Random springs in a harmonic chain: the zero-point energy

Atoms of mass 1 on the infinite chain have one displacement x each. A site has 2 neighbours. A bond costs ½K(x_i − x_j)², with K = 1, and each site has a tether 2x². Independently, with probability 1/2, each bond has its stiffness multiplied by 1/4.
Bound the quantum ground-state energy per atom, e, with ħ = 1.

Bounds and ranges, including those in percent, are rounded outwards (lower ends down, upper ends up). Gaps and other percentages come from the printed bounds.

Let ξ = 1 or 1/4 be the factor on a bond's stiffness, so that ξ_k = ⟨ξᵏ⟩ = 5/8, 17/32, 65/128, 257/512. With D the force-constant matrix in mass-weighted coordinates, e = ½ tr √D per atom. This is 1.216006 to 1.216007 if every ξ = 1, and 1.059839 to 1.059840 if every ξ = 1/4. It is jointly concave in the ξ's and, as a trace norm, jointly convex in their square roots. By Jensen's inequality, the uniform crystal with ξ = 5/8 gives e ≤ 1.1416, and that with ξ = 9/16 = ⟨√ξ⟩² gives e ≥ 1.1284. Raising one ξ lowers D^(−1/2), and with it the slope of e in any other, so e is also concave in the probability. Two pure domains thus give e ≥ 1/2 × 1.216006 + 1/2 × 1.059839 ≥ 1.1379.

At most μ₀ = 1 mode per atom can have ω > 0. The moments μ_k = tr Dᵏ per atom are sums over closed walks on the springs. Staying on one has the weight K(1/m_i + 1/m_j), and stepping to another at the same atom ±K/m (a tether is a spring with one end fixed). Using one bond j times brings a factor ξ_j:
μ₁ = 4 + 2ξ₁ = 21/4
μ₂ = 16 + 16ξ₁ + 4ξ₂ + 2ξ₁² = 925/32
μ₃ = 64 + 96ξ₁ + 48ξ₂ + 24ξ₁² + 8ξ₃ + 12ξ₁ξ₂ = 10683/64
μ₄ = 256 + 512ξ₁ + 384ξ₂ + 192ξ₁² + 128ξ₃ + 192ξ₁ξ₂ + 16ξ₄ + 32ξ₁ξ₃ + 18ξ₂² + 4ξ₁²ξ₂ = 258009/256

Now 2e sums ω over the modes, and μ_k sums ω²ᵏ. By Hölder's inequality, e ≤ ½√(μ₀μ₁) ≤ 1.1457 and e ≥ ½√(μ₁³/μ₂) ≥ 1.1186. Polynomials that are nonnegative for ω ≥ 0 and have no odd power beyond ω, summed over the modes, do better:
(ω − 2)²(ω − 3)²(ω² + 10ω + 31) = ω⁶ − 32ω⁴ + 583ω² − 1500ω + 1116 ≥ 0, so 3000e ≤ 1116μ₀ + 583μ₁ − 32μ₂ + μ₃, or e ≤ 1.1396.
ω(ω − 2)²(ω − 3)²(31ω³ + 310ω² + 1111ω + 1500) = 31ω⁸ − 842ω⁶ + 8623ω⁴ − 50004ω² + 54000ω ≥ 0, so 108000e ≥ 50004μ₁ − 8623μ₂ + 842μ₃ − 31μ₄, or e ≥ 1.1348.

Such polynomials with n double roots need the moments up to μ_2n, and the best roots are Gauss nodes. The moments are exact, from an expansion in the fluctuations of ξ with the listed number of terms.
n | μ_2n/μ_(2n−1) | terms | e ≥ | e ≤ | gap/upper bound | seconds from n − 1 to n
2 | 6.04 | 24 | 1.13860 | 1.13906 | 0.040% | 0.001
3 | 6.49 | 64 | 1.138985 | 1.138997 | 0.0011% | 0.001
4 | 6.81 | 156 | 1.138995 | 1.138996 | 0.000088% | 0.002
In all, 1.138995 ≤ e ≤ 1.138996.

The random mixture lies 0.094% to 0.095% above two pure domains. At other probabilities, with n = 15:
probability | μ₁ | μ₂ | e ≥ | e ≤ | excess over domains
0.1 | 5.85 | 36.13625 | 1.200778 | 1.200779 | 0.032% to 0.033%
0.25 | 5.625 | 33.383 | 1.177772 | 1.177773 | 0.068% to 0.069%
0.75 | 4.875 | 24.570 | 1.099682 | 1.099683 | 0.072% to 0.074%
0.9 | 4.65 | 22.03625 | 1.075839 | 1.075840 | 0.035% to 0.036%